Testing a bound from the variance for a well between two plateaus

(a) A particle on the line has H = −d²/dx² + V with V = 20 tanh⁴x − (1/4) tanh²x − (1/2) tanh x (ħ²/2m = 1). E₀ is its lowest energy. Put t = tanh x ∈ (−1, 1), so that t′ = 1 − t² and V = 20t⁴ − t²/4 − t/2, which tends to 81/4 on the left and 77/4 on the right. The state ψ = φ = sech³x has mean energy η and variance σ². Let C = η − σ. Prove or refute the claim E₀ ≥ C.
(b) A particle on the line has H = −d²/dx² + V with V = 20 tanh⁴x − 4 tanh²x − (1/2) tanh x (ħ²/2m = 1). Put t = tanh x ∈ (−1, 1), so that t′ = 1 − t² and V = 20t⁴ − 4t² − t/2, which tends to 33/2 on the left and 31/2 on the right. The state ψ = φ = (sech x)^(5/2) has mean energy η and variance σ². The rest is as in (a).
(c) A particle on the line has H = −d²/dx² + V with V = 20 tanh⁴x − 9 tanh²x − (1/2) tanh x (ħ²/2m = 1). Put t = tanh x ∈ (−1, 1), so that t′ = 1 − t² and V = 20t⁴ − 9t² − t/2, which tends to 23/2 on the left and 21/2 on the right. The state ψ = φ = sech²x has mean energy η and variance σ². The rest is as in (a).

Bounds are rounded outwards (lower ones down, upper ones up), energy variances are rounded up, and in the proof C is rounded towards E₀. Gaps and percentages come from the rounded numbers as printed.

(a) For ψ = φ = sech³x, (H − 3)ψ = (20t⁴ − 49t²/4 − t/2)φ. Averaging over the normalized φ², (n + 6)⟨tⁿ⁺¹⟩ = n⟨tⁿ⁻¹⟩, so ⟨t⟩ = 0, ⟨t²⟩ = 1/7, ⟨t³⟩ = 0, ⟨t⁴⟩ = 1/21, ⟨t⁵⟩ = 0, ⟨t⁶⟩ = 5/231 and ⟨t⁸⟩ = 5/429. Then
  (ψ, (H − 3)ψ) = ⟨20t⁴ − 49t²/4 − t/2⟩ = 20/21 − 7/4 = −67/84
  ‖(H − 3)ψ‖² = ⟨400t⁸ − 490t⁶ − 20t⁵ + 2401t⁴/16 + 49t³/4 + t²/4⟩ = 2000/429 − 350/33 + 343/48 + 1/28 = 59459/48048
so η = 3 − 67/84 = 185/84 and σ² = 59459/48048 − (67/84)² < 0.602. Exactly, σ² = 75839/126126, so C = 185/84 − √(75839/126126) < 1.427. Some point of the spectrum lies within σ of η, but it need not be the lowest.

For real W(x), integrating ‖ψ′ + Wψ‖² by parts gives H = A†A + U, with A = d/dx + W and U = V + W′ − W². As A†A ≥ 0, E₀ ≥ inf U, and a number lies under U if the difference can be written with no negative term. With W = bt³ + at, U = −b²t⁶ + (−2ab − 3b + 20)t⁴ + (−a² − a + 3b − 1/4)t² − t/2 + a, and inf U is largest near a = 2.08 and b = 2.08. For W = 2t³ + 2t,
  W′ = −6t⁴ + 4t² + 2 and W² = 4t⁶ + 8t⁴ + 4t²
  U = −4t⁶ + 6t⁴ − t²/4 − t/2 + 2
  U − 605/324 = −4t⁶ + 6t⁴ − t²/4 − t/2 + 43/324 = (t − 1/3)²[(t + 1/3)²[4(t + 1)(1 − t) + 10/9] + 41/108] + (5/9)(t − 2/9)² ≥ 0
so E₀ ≥ 605/324 > 1.867. That exceeds C, so the claim is true here. From above, E₀ ≤ η.

So 1.867 ≤ E₀ ≤ 2.203, a gap of 15% of the zero-point energy (2.25). Numerically (uncertified) E₀ ≈ 2.1689. On the same scale the lower bound misses it by 13%, and the upper by 1.5%. C ≈ 1.4269 lies below the numerical E₀ by 33% of that scale. The next level is near 7.18, against η ≈ 2.20.

(b) For ψ = φ = (sech x)^(5/2), (H − 5/2)ψ = (20t⁴ − 51t²/4 − t/2)φ. Averaging over the normalized φ², (n + 5)⟨tⁿ⁺¹⟩ = n⟨tⁿ⁻¹⟩, so ⟨t⟩ = 0, ⟨t²⟩ = 1/6, ⟨t³⟩ = 0, ⟨t⁴⟩ = 1/16, ⟨t⁵⟩ = 0, ⟨t⁶⟩ = 1/32 and ⟨t⁸⟩ = 7/384. Then
  (ψ, (H − 5/2)ψ) = ⟨20t⁴ − 51t²/4 − t/2⟩ = 5/4 − 17/8 = −7/8
  ‖(H − 5/2)ψ‖² = ⟨400t⁸ − 510t⁶ − 20t⁵ + 2601t⁴/16 + 51t³/4 + t²/4⟩ = 175/24 − 255/16 + 2601/256 + 1/24 = 1195/768
so η = 5/2 − 7/8 = 13/8 and σ² = 1195/768 − (7/8)² = 607/768. So C = 13/8 − √(607/768) = 13/8 − √1821/48 < 0.74.

With W = bt³ + at, U = −b²t⁶ + (−2ab − 3b + 20)t⁴ + (−a² − a + 3b − 4)t² − t/2 + a, and inf U is largest near a = 1.50 and b = 2.27. For W = 2t³ + 5t/3,
  W′ = −6t⁴ + 13t²/3 + 5/3 and W² = 4t⁶ + 20t⁴/3 + 25t²/9
  U = −4t⁶ + 22t⁴/3 − 22t²/9 − t/2 + 5/3
  U − 6/5 = −4t⁶ + 22t⁴/3 − 22t²/9 − t/2 + 7/15 = (t − 1/2)²[(t + 1/2)²[4(t + 1)(1 − t) + 4/3] + 1/3] + (5/36)(t − 3/5)² ≥ 0
so E₀ ≥ 6/5 = 1.2. That exceeds C, so the claim is true here. From above, E₀ ≤ η.

So 1.20 ≤ E₀ ≤ 1.63, a gap of 22% of the zero-point energy (1.94). Numerically (uncertified) E₀ ≈ 1.575. On the same scale the lower bound misses it by 19%, and the upper by 2.8%. C ≈ 0.736 lies below the numerical E₀ by 43% of that scale. The next level is near 5.77, against η ≈ 1.63.

(c) For ψ = φ = sech²x, (H − 2)ψ = (20t⁴ − 15t² − t/2)φ. Averaging over the normalized φ², (n + 4)⟨tⁿ⁺¹⟩ = n⟨tⁿ⁻¹⟩, so ⟨t⟩ = 0, ⟨t²⟩ = 1/5, ⟨t³⟩ = 0, ⟨t⁴⟩ = 3/35, ⟨t⁵⟩ = 0, ⟨t⁶⟩ = 1/21 and ⟨t⁸⟩ = 1/33. Then
  (ψ, (H − 2)ψ) = ⟨20t⁴ − 15t² − t/2⟩ = 12/7 − 3 = −9/7
  ‖(H − 2)ψ‖² = ⟨400t⁸ − 600t⁶ − 20t⁵ + 225t⁴ + 15t³ + t²/4⟩ = 400/33 − 200/7 + 135/7 + 1/20 = 13331/4620
so η = 2 − 9/7 = 5/7 and σ² = 13331/4620 − (9/7)² < 1.24. Exactly, σ² = 39857/32340, so C = 5/7 − √(39857/32340) < −0.39.

With W = at³, U = −a²t⁶ + (20 − 3a)t⁴ + (3a − 9)t² − t/2, and inf U is largest near a = 3.25. For W = 3t³,
  W′ = 9t² − 9t⁴ and W² = 9t⁶
  U = −9t⁶ + 11t⁴ − t/2
  U + 23/256 = −9t⁶ + 11t⁴ − t/2 + 23/256 = (t − 1/4)²[(t + 1/4)²[9(t + 1)(1 − t) + 7/8] + 59/128] + (207/256)(t − 1/6)² ≥ 0
so E₀ ≥ −23/256 > −0.09. That exceeds C, so the claim is true here.

Upper bound. The mean energy of any trial state is at least E₀. Take ψ = φ = sech²x, so that ψ′/φ = −2t. Averaging over the normalized φ², (n + 4)⟨tⁿ⁺¹⟩ = n⟨tⁿ⁻¹⟩, so ⟨t⟩ = 0, ⟨t²⟩ = 1/5 and ⟨t⁴⟩ = 3/35. Then
  kinetic = ⟨4t²⟩ = 4/5
  potential = ⟨20t⁴ − 9t² − t/2⟩ = 12/7 − 9/5 = −3/35
and E₀ ≤ 4/5 − 3/35 = 5/7 < 0.72.

So −0.09 ≤ E₀ ≤ 0.72, a gap of 43% of the zero-point energy (1.87). Numerically (uncertified) E₀ ≈ 0.619. On the same scale the lower bound misses it by 38%, and the upper by 5.4%. C ≈ −0.396 lies below the numerical E₀ by 54% of that scale. The next level is near 3.67, against η ≈ 0.714.